Raising a lower bound with many small moment matrices: two C–N π bonds of cyanic acid with its O–C–N angle at 155°

Cyanic acid (CHNO, SMILES OC#N), with its O–C–N angle set to 155°. It lies in the xy plane. Bond lengths in Å: C–N 1.14. We keep 4 electrons in 4 localized RHF/cc-pVDZ orbitals, and freeze the other 18. Filled in the mean field: 1 = πz(C–N), 2 = π(C–N). Empty: 3 = π*(C–N), 4 = πz*(C–N).

Let a_p and b_p remove an up and a down electron from orbital p, and E_pq = a_p†a_q + b_p†b_q. Then H = Σ h_pq E_pq + ½ Σ (pq|rs) (E_pq E_rs − δ_qr E_ps) is defined by these rounded integrals, with h_pq = h_qp and (pq|rs) = (qp|rs) = (rs|pq). Any others are set to zero. That can drop small repulsion integrals, apart from their mean field, which we add to h. With that and the rounding, this H is only a model of the active space. Energies are in millihartree.
h11 = −2011, h22 = −1999, h33 = −1573, h44 = −1520, h14 = 83, h23 = 99
(11|11) = 550, (11|22) = 494, (11|33) = 497, (11|44) = 524, (22|22) = 534, (22|33) = 532, (22|44) = 485, (33|33) = 560, (33|44) = 508, (44|44) = 547
(12|12) = 23, (13|13) = 15, (14|14) = 144, (23|23) = 154, (24|24) = 17, (34|34) = 22
(11|14) = −45, (11|23) = −41, (22|14) = −19, (22|23) = −21, (33|14) = −22, (33|23) = −22
(12|13) = −3, (12|34) = 19, (13|24) = 15, (14|23) = 118, (24|34) = 2

E₀ is the lowest energy of this finite-basis H for 4 electrons with total spin 0. ⟨H⟩ is linear in the moments γ_pq = ⟨E_pq⟩ and Γ(pq|rs) = ⟨E_pq E_rs⟩ − δ_qr γ_ps, the spin-free one- and two-electron reduced density matrices (RDMs). As H is real, we can take the state to be real, with γ_pq = γ_qp and Γ(pq|rs) = Γ(rs|pq) = Γ(qp|sr). Minimizing ⟨H⟩ over all values of the moments that meet a chosen set of necessary conditions is a semidefinite program, and gives a lower bound (the variational 2-RDM method, or bootstrap).

Our operators are the excitations E_pq, the triplet excitations M_pq = √6 b_p†a_q, the singlet pairs S_pq = b_q a_p + b_p a_q, the triplet pairs T_pq = √6 a_q a_p, the hole pairs S† and T†, and c_p = √2 a_p and c†. The square roots only clear fractions. Averaging a state over all directions of its spin leaves γ and Γ unchanged, so we always do so, for trial states too. Then γ and Γ determine the averages of our operators' products. Normal ordering gives
⟨E_pq†E_rs⟩ = δ_pr γ_qs + Γ(qp|rs)
⟨S_pq†S_rs⟩ = Γ(pr|qs) + Γ(ps|qr)
For holes, add 2δ_pq w_rs + 2δ_rs w_pq − δ_ps w_rq − δ_rq w_ps to each Γ(pq|rs), where w = δ − γ.

The N-representability conditions that we impose are:
- Sum rules, two for the number of electrons and one for the total spin: Σ γ_pp = 4, Σ_r Γ(pq|rr) = 3γ_pq and Σ_r Γ(pr|rq) = 0.
- Box bounds: 0 ≤ γ_pp ≤ 2, 0 ≤ Γ(pp|qq) ≤ 4, and any other γ is within ±1 and Γ within ±2.
- ⟨A†A⟩ ≥ 0 for each single operator A above.
- The square O†O has ⟨O†O⟩ ≥ 0 for every real combination O of the operators in a chosen basis, so that their moment matrix ⟨A†B⟩ is positive semidefinite. It has a block for each type of operator, and the constant 1 counts as type E. Complete blocks give the P (S, T), Q (S†, T†) and G (E, M) conditions.

This H is small enough to diagonalize, so we do that first. To make a trial state, we take the main kets of the exact lowest state, and optimize and round their amplitudes. This trial state, which we don't normalize, gives an upper bound. In its kets, pq creates the singlet pair a_p†b_q† + a_q†b_p†, and pp creates a_p†b_p†.
ψ = 50|11 22⟩ − 7|11 33⟩ − 6|22 44⟩ − 3|14 23⟩ + 2|33 44⟩ + |12 34⟩ + |14 22⟩
Its energy is U ≈ −5075.152, and its correlation energy, counted from its first ket, is 69. The orbitals hold 1.95, 1.94, 0.06 and 0.05 electrons. By the gap we mean U minus the lower bound, and by a gain or loss a rise or fall of the lower bound. We also solve with complete blocks beforehand, and use that bound and E₀ to judge our progress and decide when to stop.

We start with these operators in the basis:
Complete blocks: M, T†
The bound is then −5262.1.

Small matrices are cheaper than large ones, so instead of enlarging that basis we now choose small sets of operators of one type, and require each set's own moment matrix to be positive semidefinite. Sets may overlap. A step can start a new set, extend one, or merge two, and its cost is the number of new entries below the diagonal. At each step we look for moves that would rule out the current minimizer, and shortlist them by cheap estimates that use ψ. We try each candidate by solving again, and keep the one that gains most for its cost. Those that we show or work through are picked afterwards: the best of each sort of move, and a random sample of the others. Choices are made before rounding, and ties or very near ties are broken arbitrarily. Gains, losses and computed bounds follow from the rounded gaps, so a very small gain or loss shows as zero. Moments, matrix entries, weights and other diagnostics are each rounded from unrounded values, so they can disagree in the last digits, or show as zero when small. Numbers are computed in floating point unless they are called proved. Proved bounds are rounded outwards, and the windows between them come from the printed numbers, as do percentages. By the minimizer we mean the optimal moments, taken near their analytic centre if they aren't unique.

Steps 1 and 2, showing only what we keep:
step | gap | choice | cost | gain
1 | 186.9 | start {E23, E41} | 1 | 52.3
2 | 134.6 | add E14 to {E23, E41} | 2 | 68.8

Step 3. The gap is 65.8. We try 18 candidates, and show 8.
The minimizer has Γ(14|23) = −0.55 (−0.28 in ψ; coefficient 236 in ⟨H⟩, counting every term with this moment), γ11 = 1.94, γ22 = 1.83, γ44 = 0.06, Γ(14|14) = −0.32, Γ(14|32) = 0.08, Γ(14|41) = 0.01 and Γ(23|32) = 0.00. For O = E14 + 0.3 E32 + 0.1 E41,
⟨O†O⟩ = [γ44 + Γ(14|41)] + 0.09[γ22 + Γ(23|32)] + 0.01[γ11 + Γ(14|41)] + 0.6Γ(14|23) + 0.2Γ(14|14) + 0.06Γ(14|32) = 0.070 + 0.165 + 0.020 − 0.330 − 0.064 + 0.005 = −0.134, against 0.056 in ψ.
candidate | a violated O | ⟨O†O⟩ | in ψ | cost | gain
add E22 to {E14, E23, E41} | E14 + 0.9 E23 + 0.4 E41 − 0.1 E22 | −0.023 | 0.20 | 3 | 0.9
add E32 to {E14, E23, E41} | E14 + E23 + 0.5 E32 + 0.4 E41 | −0.61 | 0.16 | 3 | 54.6
add E33 to {E14, E23, E41} | E23 + 0.8 E14 + 0.41 E41 + 0.1 E33 | −0.0025 | 0.18 | 3 | 0.1
start {E14, E23, E32} | E14 + 0.5 E23 + 0.4 E32 | −0.18 | 0.14 | 3 | 11.8
start {E14, E32} | E14 + 0.3 E32 | −0.10 | 0.080 | 1 | 5.7
start {S11†, S14†, S23†} | S23† + 0.9 S14† − 0.2 S11† | −0.025 | 0.067 | 3 | 0.2
start {S14†, S23†} | S23† + 0.7 S14† | −0.016 | 0.056 | 1 | 0.1
start {S14†, S23†, S44†} | S23† + 0.9 S14† + 0.05 S44† | −0.027 | 0.071 | 3 | 0.2
We add E32 to {E14, E23, E41}.

The dual solution is a certificate: it writes ⟨H⟩ as the bound plus nonnegative terms, such as weighted squares. A term's slack is its value in ψ, so the slacks add up to the gap and show where the bound, or ψ, falls short. In a tight certificate, an operator's square can therefore have a large weight only if the operator nearly annihilates ψ. A certificate's split into squares isn't unique, so squares that we quote in different places can come from different splits.

Step 4. The gap is 11.21. We try 18 candidates, and show 6.
Slack in each block or other part of the certificate, leaving out any that rounds to zero: single operators 0.3, E 1.8, M 8.1, T† 1.0.
The minimizer has Γ(12|43) = −0.023 (0.000 in ψ; coefficient 38 in ⟨H⟩) and Γ(13|42) = −0.023 (0.000 in ψ; coefficient 30 in ⟨H⟩). For A = S14 and B = S23,
⟨A†A⟩ = Γ(11|44) + Γ(14|41) = 0.040
⟨A†B⟩ = Γ(12|43) + Γ(13|42) = −0.0465, ⟨B†B⟩ = Γ(22|33) + Γ(23|32) = 0.040
So O = A + B has ⟨O†O⟩ = −0.013, against 0.076 in ψ.
candidate | a violated O | ⟨O†O⟩ | in ψ | cost | gain
add E11 to {E14, E23, E32, E41} | E14 + 0.2 E32 + 0.15 E41 − 0.08 E11 | −0.019 | 0.027 | 4 | 1.57
add E44 to {E14, E23, E32, E41} | E23 + 0.3 E44 + 0.15 E32 + 0.14 E41 | −0.0085 | 0.0094 | 4 | 1.21
start {E13, E24} | E13 + E24 | −0.044 | 0.012 | 1 | 0.64
start {E21, E34} | E21 + E34 | −0.0067 | 0.0045 | 1 | 0.04
start {E24, E34} | E24 − 0.2 E34 | −0.0026 | 0.0073 | 1 | 0.01
start {S14, S23} | S14 + S23 | −0.013 | 0.076 | 1 | 0.04
We start {E13, E24}.

Step 5. The gap is 10.57. We try 18 candidates, and show 6.
Terms with most slack, taking at most one from each block: the square of M44 + 0.68 M33 + 0.48 M23 − 0.2 M11 + … with weight 21 has 3.0; the square of E23 + 0.93 E14 + 0.28 E32 + 0.28 E41 with weight 190 has 1.5; the square of T13† + 0.94 T24† − 0.1 T12† + … with weight 38 has 1.0.
The minimizer has Γ(14|14) = −0.31 (−0.24 in ψ; coefficient 144 in ⟨H⟩) and Γ(11|11) = 1.913 (1.929 in ψ). For A = S11†, B = S44† and C = S33†,
⟨A†A⟩ = 4 − 4γ11 + 2Γ(11|11) = 0.104
⟨A†B⟩ = 2Γ(14|14) = −0.630, ⟨B†B⟩ = 4 − 4γ44 + 2Γ(44|44) = 3.82
⟨A†C⟩ = 2Γ(13|13) = −0.21, ⟨B†C⟩ = 2Γ(34|34) = 0.02, ⟨C†C⟩ = 4 − 4γ33 + 2Γ(33|33) = 3.82
So O = A + 0.16B + 0.05C has ⟨O†O⟩ = −0.011, against 0.017 in ψ.
candidate | a violated O | ⟨O†O⟩ | in ψ | cost | gain
add E11 to {E14, E23, E32, E41} | E14 + 0.2 E41 − 0.1 E11 + 0.1 E32 | −0.029 | 0.043 | 4 | 2.59
add E22 to {E14, E23, E32, E41} | E14 + 0.2 E41 − 0.1 E22 + 0.1 E32 | −0.033 | 0.042 | 4 | 2.57
add E43 to {E13, E24} | E13 + 0.9 E24 − 0.2 E43 | −0.0018 | 0.013 | 2 | 0.04
start {E12, E43} | E12 + E43 | −0.019 | 0.0045 | 1 | 0.09
start {S11, S44} | S44 + 0.16 S11 | −0.0026 | 0.0072 | 1 | 0.01
start {S11†, S33†, S44†} | S11† + 0.16 S44† + 0.05 S33† | −0.011 | 0.017 | 3 | 0.05
We add E11 to {E14, E23, E32, E41}.

Step 6. The gap is 7.98. We try 18 candidates, and show 5.
Slack by part: single operators 0.2, E 2.3, M 4.2, T† 1.3.
The minimizer has Γ(14|14) = −0.32 (−0.24 in ψ; coefficient 144 in ⟨H⟩) and Γ(24|24) = −0.11 (0.00 in ψ; coefficient 17 in ⟨H⟩). For A = S11†, B = S22† and C = S44†,
⟨A†A⟩ = 4 − 4γ11 + 2Γ(11|11) = 0.112
⟨A†B⟩ = 2Γ(12|12) = −0.015, ⟨B†B⟩ = 4 − 4γ22 + 2Γ(22|22) = 0.12
⟨A†C⟩ = 2Γ(14|14) = −0.635, ⟨B†C⟩ = 2Γ(24|24) = −0.21, ⟨C†C⟩ = 4 − 4γ44 + 2Γ(44|44) = 3.85
So O = A + 0.4B + 0.2C has ⟨O†O⟩ = −0.014, against 0.038 in ψ.
candidate | a violated O | ⟨O†O⟩ | in ψ | cost | gain
add E42 to {E13, E24} | E24 + 0.7 E13 + 0.06 E42 | −0.0056 | 0.022 | 2 | 0.20
add the constant to {E11, E14, E23, E32, E41} | E23 − 0.25 E11 + 0.2 E32 + 0.1 E41 + 0.5 | −0.013 | 0.017 | 5 | 1.23
add E33 to {E11, E14, E23, E32, E41} | E14 + 0.2 E33 + 0.16 E41 + 0.1 E32 | −0.0058 | 0.014 | 5 | 0.43
start {E21, E34} | E21 + E34 | −0.033 | 0.0045 | 1 | 0.21
start {S11†, S22†, S44†} | S11† + 0.4 S22† + 0.2 S44† | −0.014 | 0.038 | 3 | 0.04
We add the constant to {E11, E14, E23, E32, E41}.

Step 7. The gap is 6.75. We try 18 candidates, and show 6.
Terms with most slack: the square of M24 + 0.71 M13 − 0.15 M34 − 0.11 M31 + … with weight 28 has 1.0; the square of T13† + 0.94 T24† + … with weight 37 has 1.0; the square of E14 + 0.93 E23 + 0.26 E32 + 0.25 E41 + … with weight 209 has 0.9.
candidate | a violated O | ⟨O†O⟩ | in ψ | cost | gain
add E42 to {E13, E24} | E24 + 0.8 E13 + 0.07 E42 | −0.0079 | 0.028 | 2 | 0.25
start {E21, E34} | E21 + 0.9 E34 | −0.035 | 0.0055 | 1 | 0.05
start {S11, S22, S33} | S33 + 0.2 S22 + 0.05 S11 | −0.035 | 0.024 | 3 | 0.12
start {S14, S23} | S14 + S23 | −0.026 | 0.076 | 1 | 0.14
start {S22, S33} | S33 + 0.2 S22 | −0.025 | 0.015 | 1 | 0.07
start {S12†, S34†} | S12† + 0.1 S34† | −0.013 | 0.0017 | 1 | 0.00
We start {S14, S23}.

Step 8. The gap is 6.61. We try 18 candidates, and show 4.
The minimizer has Γ(23|23) = −0.320 (−0.27 in ψ; coefficient 154 in ⟨H⟩), Γ(22|22) = 1.93 and Γ(33|33) = 0.039. For O = S33 + 0.2 S22,
⟨O†O⟩ = 2Γ(33|33) + 0.08Γ(22|22) + 0.8Γ(23|23) = 0.078 + 0.154 − 0.256 = −0.024, against 0.015 in ψ.
candidate | a violated O | ⟨O†O⟩ | in ψ | cost | gain
add E42 to {E13, E24} | E24 + 0.8 E13 + 0.05 E42 | −0.0041 | 0.021 | 2 | 0.15
add E33 to {1, E11, E14, E23, E32, E41} | E23 + 0.16 E32 + 0.11 E41 − 0.1 E33 − 0.075 E11 + 0.17 | −0.00044 | 0.0063 | 6 | 0.05
start {E12, E21, E34} | E21 + 0.9 E34 + 0.4 E12 | −0.048 | 0.013 | 3 | 0.03
start {S22, S33} | S33 + 0.2 S22 | −0.024 | 0.015 | 1 | 0.07
We add E42 to {E13, E24}.

Step 9. The gap is 6.46. We try 18 candidates, and show 5.
candidate | a violated O | ⟨O†O⟩ | in ψ | cost | gain
add E31 to {E13, E24, E42} | E13 + 0.9 E24 + 0.04 E31 + 0.03 E42 | −0.0034 | 0.026 | 3 | 0.10
start {E12, E21, E43} | E12 + 0.8 E43 + 0.3 E21 | −0.038 | 0.0091 | 3 | 0.02
start {E21, E34} | E21 + 0.9 E34 | −0.030 | 0.0055 | 1 | 0.02
start {S11, S44} | S44 + 0.15 S11 | −0.026 | 0.0048 | 1 | 0.06
start {S12†, S34†} | S12† + 0.1 S34† | −0.018 | 0.0017 | 1 | 0.00
We start {S11, S44}.

Step 10. The gap is 6.40. We try 18 candidates, and show 4.
The minimizer has Γ(12|34) = −0.073 (−0.049 in ψ; coefficient 38 in ⟨H⟩), γ11 = 1.939, γ44 = 0.061, Γ(12|21) = −1.887 and Γ(34|43) = −0.011. For O = E21 + E34,
⟨O†O⟩ = [γ11 + Γ(12|21)] + [γ44 + Γ(34|43)] + 2Γ(12|34) = 0.052 + 0.050 − 0.146 = −0.044, against 0.0045 in ψ.
candidate | a violated O | ⟨O†O⟩ | in ψ | cost | gain
merge {S14, S23} and {S11, S44} | S44 + 0.8 S14 + 0.7 S23 + 0.14 S11 | −0.013 | 0.048 | 4 | 0.04
add S44 to {S14, S23} | S14 + S23 + 0.2 S44 | −0.0044 | 0.074 | 2 | 0.03
add S33 to {S11, S44} | S44 + 0.3 S33 + 0.17 S11 | −0.014 | 0.018 | 2 | 0.07
start {E21, E34} | E21 + E34 | −0.044 | 0.0045 | 1 | 0.55
We start {E21, E34}.

Step 11. The gap is 5.85. We try 18 candidates, and show 5.
Slack by part: single operators 0.1, E 2.8, M 2.4, S 0.4, T† 0.2.
candidate | a violated O | ⟨O†O⟩ | in ψ | cost | gain
merge {S14, S23} and {S11, S44} | S44 + 0.8 S14 + 0.7 S23 + 0.14 S11 | −0.014 | 0.048 | 4 | 0.04
add E44 to {1, E11, E14, E23, E32, E41} | E11 + E44 − 2 | −0.024 | 0 | 6 | 0.57
add S22 to {S11, S44} | S44 + 0.15 S11 + 0.05 S22 | −0.010 | 0.014 | 2 | 0.26
start {S11, S22, S33} | S33 + 0.16 S22 + 0.05 S11 | −0.012 | 0.013 | 3 | 0.30
start {S11†, S44†} | S11† + 0.2 S44† | −0.034 | 0.025 | 1 | 0.52
We start {S11†, S44†}.

Step 12. The gap is 5.33. We try 18 candidates, and show 6.
The minimizer has Γ(24|24) = −0.13 (0.00 in ψ; coefficient 17 in ⟨H⟩) and Γ(23|23) = −0.301 (−0.274 in ψ; coefficient 154 in ⟨H⟩). For A = S22†, B = S33† and C = S44†,
⟨A†A⟩ = 4 − 4γ22 + 2Γ(22|22) = 0.089
⟨A†B⟩ = 2Γ(23|23) = −0.603, ⟨B†B⟩ = 4 − 4γ33 + 2Γ(33|33) = 3.84
⟨A†C⟩ = 2Γ(24|24) = −0.26, ⟨B†C⟩ = 2Γ(34|34) = 0.03, ⟨C†C⟩ = 4 − 4γ44 + 2Γ(44|44) = 3.85
So O = A + 0.16B + 0.07C has ⟨O†O⟩ = −0.023, against 0.022 in ψ.
candidate | a violated O | ⟨O†O⟩ | in ψ | cost | gain
merge {S14, S23} and {S11, S44} | S44 + 0.8 S14 + 0.7 S23 + 0.1 S11 | −0.015 | 0.045 | 4 | 0.04
add E31 to {E13, E24, E42} | E13 + 0.7 E24 + 0.04 E31 | −0.0010 | 0.016 | 3 | 0.02
add E31 to {E21, E34} | E34 + 0.9 E21 − 0.03 E31 | −0.0012 | 0.0032 | 2 | 0.06
add S22 to {S11, S44} | S44 + 0.14 S11 + 0.07 S22 | −0.017 | 0.022 | 2 | 0.42
add S22† to {S11†, S44†} | S11† + 0.2 S22† + 0.16 S44† | −0.0019 | 0.010 | 2 | 0.02
start {S22†, S33†, S44†} | S22† + 0.16 S33† + 0.07 S44† | −0.023 | 0.022 | 3 | 0.30
We add S22 to {S11, S44}.

Step 13. The gap is 4.91. We try 18 candidates, and show 8.
candidate | a violated O | ⟨O†O⟩ | in ψ | cost | gain
merge {S14, S23} and {S11, S22, S44} | S44 + 0.4 S23 + 0.14 S11 + 0.05 S22 | −0.0083 | 0.018 | 6 | 0.07
add S23 to {S11, S22, S44} | S44 + 0.4 S23 + 0.14 S11 + 0.05 S22 | −0.0083 | 0.018 | 3 | 0.03
add S33 to {S11, S22, S44} | S33 + 0.9 S44 + 0.2 S11 + 0.2 S22 | −0.093 | 0.047 | 3 | 0.35
add S22† to {S11†, S44†} | S11† + 0.2 S22† + 0.15 S44† | −0.0034 | 0.0080 | 2 | 0.02
add S33† to {S11†, S44†} | S11† + 0.14 S44† + 0.06 S33† | −0.014 | 0.017 | 2 | 0.21
start {S11, S22, S33} | S33 + 0.16 S22 + 0.06 S11 | −0.0070 | 0.017 | 3 | 0.05
start {S11†, S22†, S33†} | S22† + 0.4 S11† + 0.2 S33† | −0.016 | 0.024 | 3 | 0.09
start {S22†, S33†} | S22† + 0.15 S33† | −0.0049 | 0.0023 | 1 | 0.02
We add S33 to {S11, S22, S44}.

Step 14. The gap is 4.56. We try 18 candidates, and show 7.
Terms with most slack: the square of E23 + 0.86 E14 + 0.26 E32 + 0.24 E41 + … with weight 224 has 1.0; the square of E13 + 0.8 E24 + … with weight 76 has 0.7; the square of M24 + 0.75 M13 + 0.4 M21 − 0.35 M12 + … with weight 11 has 0.5.
candidate | a violated O | ⟨O†O⟩ | in ψ | cost | gain
merge {E13, E24, E42} and {E21, E34} | E34 + 0.9 E21 − 0.7 E24 | −0.010 | 0.0046 | 6 | 0.06
add E33 to {1, E11, E14, E23, E32, E41} | E14 − 0.13 E11 + 0.13 E32 + 0.13 E41 − 0.1 E33 + 0.23 | −0.0010 | 0.0042 | 6 | 0.07
add E43 to {E21, E34} | E34 + 0.8 E21 − 0.3 E43 | −0.0048 | 0.0091 | 2 | 0.23
add S14 to {S11, S22, S33, S44} | S44 + 0.4 S14 + 0.13 S11 + 0.04 S22 | −0.0050 | 0.015 | 4 | 0.05
add S23† to {S11†, S44†} | S11† − 0.3 S23† + 0.14 S44† | −0.0034 | 0.0064 | 2 | 0.02
start {S11†, S22†, S33†} | S22† + 0.4 S11† + 0.2 S33† | −0.027 | 0.024 | 3 | 0.39
start {S22†, S33†, S44†} | S22† + 0.15 S33† + 0.04 S44† | −0.019 | 0.0085 | 3 | 0.18
We start {S11†, S22†, S33†}.

Step 15. The gap is 4.17. We try 18 candidates, and show 8.
candidate | a violated O | ⟨O†O⟩ | in ψ | cost | gain
merge {E13, E24, E42} and {E21, E34} | E34 + 0.9 E21 − 0.7 E24 | −0.0080 | 0.0046 | 6 | 0.04
merge {S11†, S44†} and {S11†, S22†, S33†} | S11† + S22† + 0.2 S33† + 0.2 S44† | −0.088 | 0.039 | 2 | 0.52
add E22 to {1, E11, E14, E23, E32, E41} | E23 + 0.14 E32 + 0.14 E41 + 0.1 E22 − 0.09 E11 | −0.00087 | 0.0043 | 6 | 0.04
add E33 to {1, E11, E14, E23, E32, E41} | E23 + 0.14 E32 + 0.14 E41 − 0.1 E33 − 0.08 E11 + 0.18 | −0.00081 | 0.0042 | 6 | 0.03
add E21 to {E13, E24, E42} | E24 + 0.9 E13 − 0.2 E21 | −0.0019 | 0.013 | 3 | 0.03
add S22† to {S11†, S44†} | S11† + 0.3 S22† + 0.15 S44† | −0.0083 | 0.012 | 2 | 0.08
add S44† to {S11†, S22†, S33†} | S11† + S22† + 0.2 S33† + 0.2 S44† | −0.088 | 0.039 | 3 | 0.52
start {S22†, S33†, S44†} | S22† + 0.14 S33† + 0.05 S44† | −0.0038 | 0.012 | 3 | 0.01
We merge {S11†, S44†} and {S11†, S22†, S33†}.

Step 16. The gap is 3.65. We try 18 candidates, and show 6.
candidate | a violated O | ⟨O†O⟩ | in ψ | cost | gain
merge {E13, E24, E42} and {E21, E34} | E21 + E34 − 0.9 E24 | −0.013 | 0.0067 | 6 | 0.04
merge {S14, S23} and {S11, S22, S33, S44} | S33 − 0.4 S23 − 0.3 S44 + 0.13 S22 − 0.03 S11 | −0.0052 | 0.010 | 8 | 0.06
add E22 to {1, E11, E14, E23, E32, E41} | E23 + 0.14 E32 + 0.14 E41 + 0.1 E22 − 0.09 E11 | −0.0010 | 0.0043 | 6 | 0.04
add E31 to {E13, E24, E42} | E24 + 0.9 E13 − 0.01 E31 | −0.00030 | 0.010 | 3 | 0.01
add E31 to {E21, E34} | E34 + 0.9 E21 − 0.03 E31 | −0.0010 | 0.0032 | 2 | 0.06
start {E12, E13, E43} | E12 + E43 + 0.9 E13 | −0.014 | 0.0067 | 3 | 0.05
We add E31 to {E21, E34}.

We stop here, because the gap meets our target of 3.60. We did try 18 more candidates, which would have gained up to 0.09, but we leave them out. We end with 6 sets and 34 entries, for which the bound is −5078.74 and the gap is 3.59:
set | loss if removed
1, E11, E14, E23, E32, E41 | 183.3
E13, E24, E42 | 1.84
E21, E31, E34 | 1.44
S14, S23 | 0.00
S11, S22, S33, S44 | 1.83
S11†, S22†, S33†, S44† | 1.74
Merging all the sets of each type would take 87 entries and leave a gap of 3.47.

Completing every block, which gives all of P, Q and G, would leave a gap of 2.894. Adding the T1 and T2 conditions as well, ⟨O†O + OO†⟩ ≥ 0 for every cubic O, would leave 1.408.

The sum-of-squares certificate for the conditions that we chose, rounded to rational numbers and verified in exact arithmetic, proves E₀ ≥ −5078.75. These are some of its main squares:
weight | operator | slack
265 | E23 + 0.49 E14 + 0.21 E32 + 0.2 E41 + … | 0.93
197 | E14 + 0.14 E32 + 0.12 E41 + 0.16 + … | 0.51
64 | E34 + 0.95 E21 + … | 0.21
25 | S44 + 0.27 S33 + 0.14 S11 + 0.07 S22 | 0.14
21 | M23 + 0.96 M14 − 0.37 M44 − 0.25 M11 + … | 0.16
20 | S11† + 0.35 S22† + 0.14 S44† + 0.07 S33† | 0.09
To see why E23 and E32 go together, note that E23|11 33⟩ = E32|11 22⟩. These kets have amplitudes −7 and 50 in ψ, so they cancel in E23 + 0.14 E32. Its square averages to 0.039 in ψ, against 0.077 for E23 alone.
Note that E14|14 23⟩ = 2 E32|11 22⟩ and E14|12 34⟩ = −E32|11 22⟩. In ψ, |14 23⟩, |12 34⟩ and |11 22⟩ have amplitudes −3, 1 and 50, so they cancel in E14 + 0.14 E32. Its square averages to 0.030 in ψ, against 0.069 for E14 alone.
Since E34 takes an electron from the nearly empty πz*(C–N), it nearly annihilates ψ, and its square averages to only 0.047 there.

With the trial state, we have proved −5078.75 ≤ E₀ ≤ −5075.15, a window of 3.60, or 5.2% of ψ's correlation energy. Our earlier diagonalization gave E₀ ≈ −5076.01, so the lower bound is off by 2.74 and the upper by 0.86.